Branching on symmetry in a 2-RDM bound: 6 electrons in 6 orbitals of the molecule B1=CN1 with its B–C bond stretched to 1.70 Å

The molecule CH₂BN (SMILES B1=CN1), with its B–C bond stretched from 1.54 to 1.70 Å. Bond lengths in Å: C–N 1.29. We keep 6 electrons in 6 localized RHF/def2-SVP orbitals, and freeze the other 14. Filled in the mean field: 1 = π(C–N), 2 = sp(B) + sp(C), 3 = sp(B). Empty: 4 = π*(C–N), 5 = p(B), 6 = σ*(B–C).

H = Σ h_pq E_pq + ½ Σ (pq|rs)(E_pq E_rs − δ_qr E_ps), where E_pq = a_p†a_q + b_p†b_q, and a and b annihilate up and down electrons. Our bounds are for this finite model, defined by these rounded integrals, with h_pq = h_qp, (pq|rs) = (qp|rs) = (rs|pq) and all others zero. Repulsion integrals under 5 were replaced by their mean field. All energies are in millihartree.
h11 = −2320, h22 = −2417, h33 = −1869, h44 = −2009, h55 = −1847, h66 = −1845, h14 = −38, h23 = −81, h26 = 20, h36 = −118, h45 = 8
(11|11) = 523, (11|22) = 368, (11|33) = 257, (11|44) = 459, (11|55) = 335, (11|66) = 339, (22|22) = 604, (22|33) = 284, (22|44) = 473, (22|55) = 327, (22|66) = 461, (33|33) = 481, (33|44) = 232, (33|55) = 428, (33|66) = 405, (44|44) = 546, (44|55) = 293, (44|66) = 364, (55|55) = 472, (55|66) = 422, (66|66) = 501
(12|12) = 14, (14|14) = 115, (15|15) = 41, (16|16) = 6, (23|23) = 9, (24|24) = 41, (25|25) = 7, (26|26) = 96, (35|35) = 77, (36|36) = 56, (45|45) = 16, (46|46) = 12, (56|56) = 26
(11|14) = −73, (11|15) = −65, (11|26) = −22, (11|36) = 18, (11|45) = 33, (22|14) = 79, (22|15) = −5, (22|23) = 9, (22|26) = −90, (22|36) = 58, (22|45) = −16, (33|14) = −13, (33|15) = 45, (33|23) = 5, (33|26) = 67, (33|36) = −21, (33|45) = −9, (44|14) = 43, (44|15) = −55, (44|23) = −5, (44|26) = −90, (44|36) = 33, (55|14) = −29, (55|15) = 39, (55|23) = 10, (55|26) = 60, (55|36) = 8, (66|14) = 25, (66|15) = 28, (66|23) = 14, (66|26) = 21, (66|36) = 31, (66|45) = −12
(12|24) = 21, (12|35) = 8, (12|46) = −10, (12|56) = 9, (13|35) = 16, (13|56) = 5, (14|15) = 25, (14|26) = −44, (14|36) = 15, (14|45) = −38, (15|26) = 24, (15|45) = −15, (16|24) = −7, (16|35) = 6, (16|46) = 5, (16|56) = 6, (23|26) = 13, (23|36) = 19, (24|35) = 9, (24|46) = −20, (24|56) = 9, (25|35) = 10, (25|56) = 12, (26|45) = 9, (35|56) = 18

We want a narrow window on the energy E of the lowest singlet. Does symmetry help more than further positivity conditions? The variational 2-RDM (two-electron reduced density matrix) lower bound, or bootstrap, is a semidefinite program. Its unknowns are the one- and two-body moments (expectation values), and it minimizes ⟨H⟩ under conditions that the true state meets. The moments that it finds, the minimizer, need not be those of any state. They can be taken real, and averaged over spin rotations and the changes of orbitals' signs that leave H unchanged. We start with the sum rules ⟨N⟩ = 6, ⟨E_pq N⟩ = 6⟨E_pq⟩ and ⟨S²⟩ = 0, and with ⟨O†O⟩ ≥ 0 for every O that removes two electrons (the P condition), adds two (Q) or moves one (G). Our plan from the start is to branch on a symmetry. In the first step we compare that with some cheap conditions, and then we set a target for the gap. At each later step we try further conditions, going on to larger ones, up to a limit, if none gains much. We shortlist them by their results, and from that list keep the cheapest that meets the target, or else the cheapest that gains at least two thirds as much as the best.

For orbital 1, say, α1 = a1†a1, β1 = b1†b1, α1′ = 1 − α1, n1 = E11, m1 = 2 − n1, S1 is its spin, and z1, s1 and d1 project on zero, single and double occupation. A configuration lists the number of electrons in each orbital. The upper bound comes from a trial state, here the lowest singlet eigenvector, at −8066.618. Its main configurations, with their weights rounded down, are 222000 93.0%, 220020 2.5%, 022200 1.6%, 112101 0.52%, 202002 0.45%, 220002 0.27%. Numbers are computed in floating point unless they are called proved. Proved bounds are rounded outwards. Unproved energies and gains can be off by 1 in their last digit, as we round them so that they add up. Working uses the printed numbers, an expectation value given without working uses the unrounded moments, and a 0 may be a small number rounded.

Step 1. P, Q and G give −8082.841, which leaves a gap of 16.223. We show a few of the moments, rounded, in units of 10⁻³. We mostly pick ones that differ a lot from the trial state's, or that a test below depends on.
moment | meaning | trial state | minimizer
m1m3 | holes in π(C–N) times holes in sp(B) | 5 | 77
m1n5 | holes in π(C–N) times electrons in p(B) | 14 | 93
m3n4 | holes in sp(B) times electrons in π*(C–N) | 7 | 87
m3n5 | holes in sp(B) times electrons in p(B) | 110 | 147
n4n5 | electrons in π*(C–N) times electrons in p(B) | 7 | 82
E62² | a pair from orbital 2 to σ*(B–C) | −140 | −186
E51E62 | electrons from π(C–N) to p(B) and from orbital 2 to σ*(B–C) | −76 | −174
Against the trial state, the minimizer changes the terms of H that move no electrons by +18.07. Among the others, it saves most on moving two electrons from π(C–N) and orbital 2 to p(B) and σ*(B–C) (−4.72), then a pair from orbital 2 to σ*(B–C) (−4.47), then a pair from sp(B) to σ*(B–C) (−3.91).
With K = n4 + n5 + n6 electrons excited, ⟨K(K − 1)⟩/⟨K⟩ would be 1 for double excitations alone. It is 1.08 in the trial state and 2.58 in the minimizer, whose excitations come in larger bunches.

To find the numbered tests, we scan thousands of simple inequalities at the minimizer, and pick a few that it breaks, favouring short ones with a large estimated gain.

(1) X = α1′ + α3′ − α5 takes integer values, so X(X − 1) ≥ 0.
⟨½X(X − 1)⟩ = ⟨α5 + α1′α3′ − α1′α5 − α3′α5⟩ = 38 + 20 − 23 − 37 = −2, which is impossible. The trial state gives 0.3.

Erdahl's T1 condition is ⟨O†O + OO†⟩ ≥ 0 for any sum O of products of three annihilators. The three-body terms cancel. T2 is like T1, but for products of a creator followed by two annihilators. Three sets in braces give the orbitals for each of O's three factors. We can ask that a few orbitals have a positive reduced density matrix, with only the electron numbers and spins that the other orbitals can complete. Its higher moments are new unknowns, shared with any other condition on those orbitals.
A condition's cost is its number of Lagrange multipliers: one for an equation or inequality, and r(r + 1)/2 for each spin block with r rows, which makes 2034 for P, Q and G. Its least eigenvalue is that of its matrix at the current minimizer, in the moments' units, with a row for each distinct product of operators. Its gain is the rise in the bound when we add it and solve again. A density matrix has a row for each allowed state. Higher moments are chosen to make the least eigenvalue as large as possible, even where kept conditions share them.
To search for good orbitals for a type of condition, we estimate the gains of many choices, solve with up to three of the most promising, and list the best. Other candidates may just take the orbitals of a numbered test. In all we solve with 11 conditions, and list 5.
condition | cost | least eigenvalue | gain
(1) for every choice of orbitals | 20 | – | 0.395
T1 on {1}{3,4,5}{1,3,4,5} | 84 | −14 | 1.591
density matrix of {1,3,5} | 105 | −1.1 | 1.947
density matrix of {2,3,6} | 105 | −0.77 | 4.237
T2 on {1,2,3,5,6}†{1}{4,5} | 265 | −10 | 1.495

Now consider symmetry. Every term of H changes the number of electrons in {1,4,5} by an even amount, so an eigenstate can be taken to have a definite parity there, which is that of the number of singly occupied orbitals.
{1,4,5} is even in the trial state, which requires four inequalities. The minimizer does worst on s1 − s4 + s5 ≥ 0, with ⟨s1 − s4 + s5⟩ = 7 − 26 + 4 = −15, which shows that it mixes in the other parity.

We can add the density matrix of such a set with both parities, or branch: solve once with only its even states and once with only its odd ones, and take the lower of the two bounds.
orbitals | both parities | even | odd | gain
{1,4,5} | −8078.828 | −8078.518 | −7951.681 | 4.323
As planned, we branch on {1,4,5}, which gains more than the best of the conditions above, though we put a low cap on their cost. The density matrix with both parities already gives 4.013 of that gain. Adding all of T1 instead would gain 12.763 at a cost of 2695. The odd branch is already above the trial state, so only the even one needs more work, and its gap is 11.900. We set a target of 4. From now on, a density matrix keeps only the states that can occur in that branch.

Step 2. The unit is now 10⁻⁴.
moment | meaning | trial state | minimizer
d6 | σ*(B–C) doubly occupied | 81 | 173
m2m3 | holes in orbital 2 times holes in sp(B) | 25 | 588
n4n6 | electrons in π*(C–N) times electrons in σ*(B–C) | 88 | 522
n5n6 | electrons in p(B) times electrons in σ*(B–C) | 33 | 346
E62² | a pair from orbital 2 to σ*(B–C) | −1399 | −1885
⟨K(K − 1)⟩/⟨K⟩ is 2.20, against 1.08 in the trial state.

The negative eigenvalues of the whole T1 matrix, over spin orbitals, add up to −4514 in those units, with most weight on products of the orbitals 356 (8%), 246 (7%), 124 (7%) and 135 (7%). Those of T2 add up to −20199, led by 3†26 (4%), 1†26 (3%), 4†26 (3%) and 5†26 (3%).

(2) W = S2·S6 − 2 S1·S6 vanishes unless σ*(B–C) has an unpaired electron. If only orbital 2 has one too, W ≥ −¾, and if only 1 has, W ≥ −½. If both have, W is −¼ in the quartet and ¼ ± ½√7 in the doublets. So, rounding down, W ≥ −(9/8) s6.
⟨(9/8) s6 + S2·S6 − 2 S1·S6⟩ = (9/8)(51) + (−38) − 2(40) ≈ −61, which is impossible. The trial state gives 32.

(3) This tests the amplitude for moving a pair from p(B) to σ*(B–C) with the T2 operators u = a5†a2a6, v = b6†a2b5 and w = b2†b5a6, writing (u,v) for ⟨u†v + vu†⟩.
(u,u) = ⟨α2α5′α6 + α2′α5α6′⟩ = ⟨α6 + α2′α5 − α2′α6 − α5α6⟩ = 199 + 81 − 190 − 82 = 8
(v,v) = ⟨α2β5β6′ + α2′β5′β6⟩ = ⟨β5 − α2′β5 + α2′β6 − β5β6⟩ = 381 − 92 + 165 − 82 = 372
(w,w) = ⟨β2′β5α6 + β2β5′α6′⟩ = ⟨1 − β2′ − β5 − α6 + β2′β5 + β2′α6 + β5α6⟩ = 10000 − 209 − 381 − 199 + 81 + 165 + 91 = 9548
(u,v) = ⟨a6†b6†b5a5⟩ = 150
(u,w) = ⟨a5†b5†b2a2⟩ = 24
(v,w) = ⟨a6†b6†b2a2⟩ = −943
For O = 20u − 9v − w, (O,O) = 400(8) + 81(372) + 9548 − 360(150) − 40(24) + 18(−943) = −29054, which is impossible. The trial state gives 10346.

T2′ extends T2 by letting each of its two squares add its own single annihilators, on any of the same orbitals, to O. Braces limit O to some orbitals. Doublet or quartet limits O to that spin. A triangle inequality says that the probabilities of an occupation pattern on three spin orbitals and of its opposite have a nonnegative sum.
We solve with 15 conditions, and list 9.
condition | cost | least eigenvalue | gain
quartet T2 on {2,5,6} | 45 | −62 | 1.218
density matrix of {2,3,6} | 56 | −35 | 3.089
doublet T1 on {2}{1,4,6}{1,2,4,6} | 78 | −86 | 1.665
density matrix of {1,2,6} | 104 | −6.8 | 0.730
(2) for every choice of orbitals | 120 | – | 0.167
quartet T1 | 210 | −58 | 2.705
T2′ on {2,6}†{2,4}{2,4,6} | 274 | −36 | 1.047
T2 on {2,5,6}†{2,5}{5,6} | 276 | −73 | 1.336
all triangle inequalities | 440 | −17 | 0.217
We keep the density matrix of {2,3,6}, and the gap falls to 8.811.

Step 3.
moment | meaning | trial state | minimizer
d6 | σ*(B–C) doubly occupied | 81 | 139
m2m3 | holes in orbital 2 times holes in sp(B) | 25 | 321
m2n4 | holes in orbital 2 times electrons in π*(C–N) | 194 | 549
n4n5 | electrons in π*(C–N) times electrons in p(B) | 70 | 323
E51E62 | electrons from π(C–N) to p(B) and from orbital 2 to σ*(B–C) | −757 | −1427
⟨K(K − 1)⟩/⟨K⟩ is 1.89, against 1.08 in the trial state.

The negative eigenvalues of T1 add up to −3507, led by 356 (9%), 124 (9%), 135 (8%) and 246 (7%). Those of T2 add up to −13997, led by 4†35 (3%), 1†24 (3%), 1†26 (3%) and 2†35 (2%).

(4) This tests the amplitude for moving two electrons from orbital 2 and π*(C–N) to π(C–N) and σ*(B–C) with the T2 operators u = b6†a2a6, v = b4†a3a5, w = b4†a1a6 and x = b4†a3a4.
(u,u) = ⟨α2α6β6′ + α2′α6′β6⟩ = ⟨α6 − α2′α6 + α2′β6 − α6β6⟩ = 187 − 145 + 102 − 139 = 5
(v,v) = ⟨α3β4′α5 + α3′β4α5′⟩ = ⟨α5 + α3′β4 − α3′α5 − β4α5⟩ = 354 + 60 − 333 − 95 = −14, which is already impossible
(w,w) = ⟨α1β4′α6 + α1′β4α6′⟩ = ⟨α6 + α1′β4 − α1′α6 − β4α6⟩ = 187 + 224 − 60 − 92 = 259
(x,x) = ⟨α3α4β4′ + α3′α4′β4⟩ = ⟨α4 − α3′α4 + α3′β4 − α4β4⟩ = 315 − 54 + 60 − 244 = 77
(u,v) = 0
(u,w) = ⟨−a1†b6†b4a2⟩ = −68
(u,x) = 0
(v,w) = ⟨a1†a6†a5a3⟩ = −47
(v,x) = ⟨a5†a4 − a5†a4α3′ − a5†a4β4⟩ = 26 − (−25) − 50 = 1
(w,x) = ⟨a1†a6†a4a3⟩ = −76
For O = 3u + 2v + w + x, (O,O) = 9(5) + 4(−14) + 259 + 77 + 12(0) + 6(−68) + 6(0) + 4(−47) + 4(1) + 2(−76) = −419, which is impossible. The trial state gives 244. Mixing in 419/663 ≈ 63% of the trial state would repair it, so alone it can close at most that much of the gap.

(5) X = α1′ + α2′ − α4 takes integer values, so X(X − 1) ≥ 0.
⟨½X(X − 1)⟩ = ⟨α4 + α1′α2′ − α1′α4 − α2′α4⟩ = 315 + 63 − 267 − 127 = −16, which is impossible. The trial state gives 7.5. So alone it can close at most 16/23.5 ≈ 68% of the gap.

We solve with 13 conditions, and list 7.
condition | cost | least eigenvalue | gain
(4) alone | 1 | – | 0.556
(5) alone | 1 | – | 0.093
quartet T2 on {3,4,5} | 45 | −32 | 0.254
density matrix of {1,2,4} | 104 | −3.1 | 1.119
doublet T1 on {2,6}{4,5}{1,4,6} | 210 | −64 | 1.783
quartet T1 | 210 | −52 | 2.809
T2′ on {2,3}†{2}{1,4,5} | 274 | −47 | 0.272
We keep quartet T1, and the gap falls to 6.002.

Step 4.
moment | meaning | trial state | minimizer
z2 | orbital 2 empty | 79 | 121
m1m3 | holes in π(C–N) times holes in sp(B) | 47 | 337
m3n4 | holes in sp(B) times electrons in π*(C–N) | 66 | 387
S2·S4 | spin correlation of orbital 2 and π*(C–N) | 7 | 44
E62² | a pair from orbital 2 to σ*(B–C) | −1399 | −1616
Against the trial state, the minimizer changes the terms of H that move no electrons by +7.50. Among the others, it saves most on moving a pair from orbital 2 to σ*(B–C) (−2.08), then two electrons from π(C–N) and orbital 2 to p(B) and σ*(B–C) (−1.79), then a pair from orbital 2 to π*(C–N) (−1.69).
⟨K(K − 1)⟩/⟨K⟩ is 1.82, against 1.08 in the trial state.

The negative eigenvalues of T1 add up to −1415, led by 124 (9%), 356 (8%), 244 (6%) and 126 (5%). Those of T2 add up to −8142, led by 4†16 (3%), 1†24 (3%), 5†26 (2%) and 4†26 (2%).

(6) The spin of π*(C–N) can couple to orbital 2 only while that holds one electron, and S2·S4 is −¾ in a singlet and ¼ in a triplet. So S2·S4 ≤ ¼ s2.
⟨¼ s2 − S2·S4⟩ = ¼(107) − 44 = −17.25, which is impossible. The trial state gives 15.6. So alone it can close at most 17.25/32.85 ≈ 53% of the gap.

We solve with 30 conditions, and list 12. From a long list like this one we also drop some at random, but never the best of all.
condition | cost | least eigenvalue | gain
(6) alone | 1 | – | 0.101
density matrix of {2,4} | 15 | −8.8 | 0.101
quartet T2 on {2,5,6} | 45 | −17 | 0.124
T2′ on {2,6}†{2}{4} | 58 | −16 | 0.036
density matrix of {2,4,6} | 104 | −3.2 | 1.213
doublet T1 on {2,6}{1,4,5}{1,4,5} | 171 | −51 | 0.996
doublet T1 on {2,6}{4,5}{1,4,6} | 210 | −44 | 0.577
quartet T2 on {2,4,5,6} | 300 | −28 | 0.309
quartet T2 on {1,2,3,4,5,6}†{1,4,6}{2,4,6} | 666 | −40 | 0.530
density matrix of {2,4,5,6} | 708 | −1.7 | 1.666
T1 on {1,2,4,5,6} | 875 | −59 | 1.437
quartet T2 on {1,2,3,5,6}†{1,4,5,6}{2,4,5,6} | 1275 | −55 | 1.615
We keep the density matrix of {2,4,6}, and the gap falls to 4.789.

Step 5.
moment | meaning | trial state | minimizer
m1m3 | holes in π(C–N) times holes in sp(B) | 47 | 296
m3n5 | holes in sp(B) times electrons in p(B) | 1099 | 1371
n4n5 | electrons in π*(C–N) times electrons in p(B) | 70 | 334
E65² | a pair from p(B) to σ*(B–C) | 176 | 231
E51E62 | electrons from π(C–N) to p(B) and from orbital 2 to σ*(B–C) | −757 | −1115
⟨K(K − 1)⟩/⟨K⟩ is 1.66, against 1.08 in the trial state.

The negative eigenvalues of T1 add up to −1151, led by 356 (9%), 355 (7%), 335 (6%) and 135 (6%). Those of T2 add up to −6400, led by 4†35 (4%), 1†35 (3%), 3†14 (3%) and 5†26 (3%).

(7) This tests the amplitude for moving a pair from sp(B) to p(B) with the T2 operators u = b4†a3a5, v = b1†a1a3, w = b5†a3a4 and x = b3†a4a5.
(u,u) = ⟨α3β4′α5 + α3′β4α5′⟩ = ⟨α5 + α3′β4 − α3′α5 − β4α5⟩ = −3, which is already impossible
(v,v) = ⟨α1β1′α3 + α1′β1α3′⟩ = ⟨β1′ − α1′β1′ + α1′α3′ − β1′α3′⟩ = 54
(w,w) = ⟨α3α4β5′ + α3′α4′β5⟩ = ⟨α4 − α3′α4 + α3′β5 − α4β5⟩ = 478
(x,x) = ⟨β3′α4α5 + β3α4′α5′⟩ = ⟨1 − β3′ − α4 − α5 + β3′α4 + β3′α5 + α4α5⟩ = 9414
(u,v) = ⟨a5†b1†b4a1⟩ = −18
(u,w) = ⟨−a5†b5†b4a4⟩ = −15
(u,x) = ⟨−a4†b4†b3a3⟩ = −222
(v,w) = ⟨a1†b5†b1a4⟩ = −18
(v,x) = 0
(w,x) = ⟨a5†b5†b3a3⟩ = −1667
For O = 16u + 5v + 4w + x, (O,O) = 256(−3) + 25(54) + 16(478) + 9414 + 160(−18) + 128(−15) + 32(−222) + 40(−18) + 10(0) + 8(−1667) = −8316, which is impossible. The trial state gives 3370.

(8) This tests the amplitude for moving a pair from p(B) to σ*(B–C) with the T1 operators u = a3a5b5, v = a3a6b6, w = a3a4b4 and x = a1b1a3.
(u,u) = ⟨α3α5β5 + α3′α5′β5′⟩ = ⟨α3′ − α3′α5 − α3′β5 + α5β5⟩ = 10
(v,v) = ⟨α3α6β6 + α3′α6′β6′⟩ = ⟨α3′ − α3′α6 − α3′β6 + α6β6⟩ = 322
(w,w) = ⟨α3α4β4 + α3′α4′β4′⟩ = ⟨α3′ − α3′α4 − α3′β4 + α4β4⟩ = 454
(x,x) = ⟨α1β1α3 + α1′β1′α3′⟩ = ⟨1 − α1′ − β1′ − α3′ + α1′β1′ + α1′α3′ + β1′α3′⟩ = 9418
(u,v) = ⟨a6†b6†b5a5⟩ = 116
(u,w) = ⟨a5†b5†b4a4⟩ = 15
(u,x) = ⟨a5†b5†b1a1⟩ = −339
(v,w) = ⟨a6†b6†b4a4⟩ = 40
(v,x) = ⟨a6†b6†b1a1⟩ = −96
(w,x) = ⟨a4†b4†b1a1⟩ = −1301
For O = 20u − 6v + 3w + x, (O,O) = 400(10) + 36(322) + 9(454) + 9418 − 240(116) + 120(15) + 40(−339) − 36(40) − 12(−96) + 6(−1301) = −18598, which is impossible. The trial state gives 5715. So alone it can close at most 18598/24313 ≈ 76% of the gap.

We solve with 11 conditions, and list 7.
condition | cost | least eigenvalue | gain
(8) alone | 1 | – | 0.311
(7) with any coefficients | 10 | −28 | 0.200
T1 on {3}{1,4,5,6}{1,4,5,6} | 157 | −56 | 0.541
density matrix of {1,3,4,5} | 245 | −3.4 | 0.923
quartet T2 on {2,3,4,5} | 300 | −35 | 0.337
T2′ on {2,3}†{2,3}{4,5} | 336 | −31 | 0.146
doublet T1 on {1,3,5}{1,4,5,6}{2,3,4,5,6} | 1711 | −71 | 1.753
We keep the density matrix of {1,3,4,5}, and the gap falls to 3.866.

That meets the target. Without branching, the same additions and the density matrix of {1,4,5} with both parities would leave 4.593. For comparison, the even branch would leave 2.598 with all of T1 at a cost of 2695, or 0.291 with all of T2′ at a cost of 30201.

For the conditions that we kept, the Lagrange multipliers write H as a constant plus terms with nonnegative expectation values (a sum-of-squares certificate, too long to print). Rounding them and the trial state, checking in exact arithmetic and rounding the result outwards proves that the odd branch is at least −7951.681, and that −8070.484 ≤ E ≤ −8066.617.
Evaluating the certificate in the trial state shows where the remaining gap is, rounded so as to add up: 0.184 in P, 0.329 in Q, 1.799 in G, 0.032 in the density matrix of {1,4,5}, 0.219 in the density matrix of {2,3,6}, 0.538 in quartet T1, 0.334 in the density matrix of {2,4,6} and 0.431 in the density matrix of {1,3,4,5}.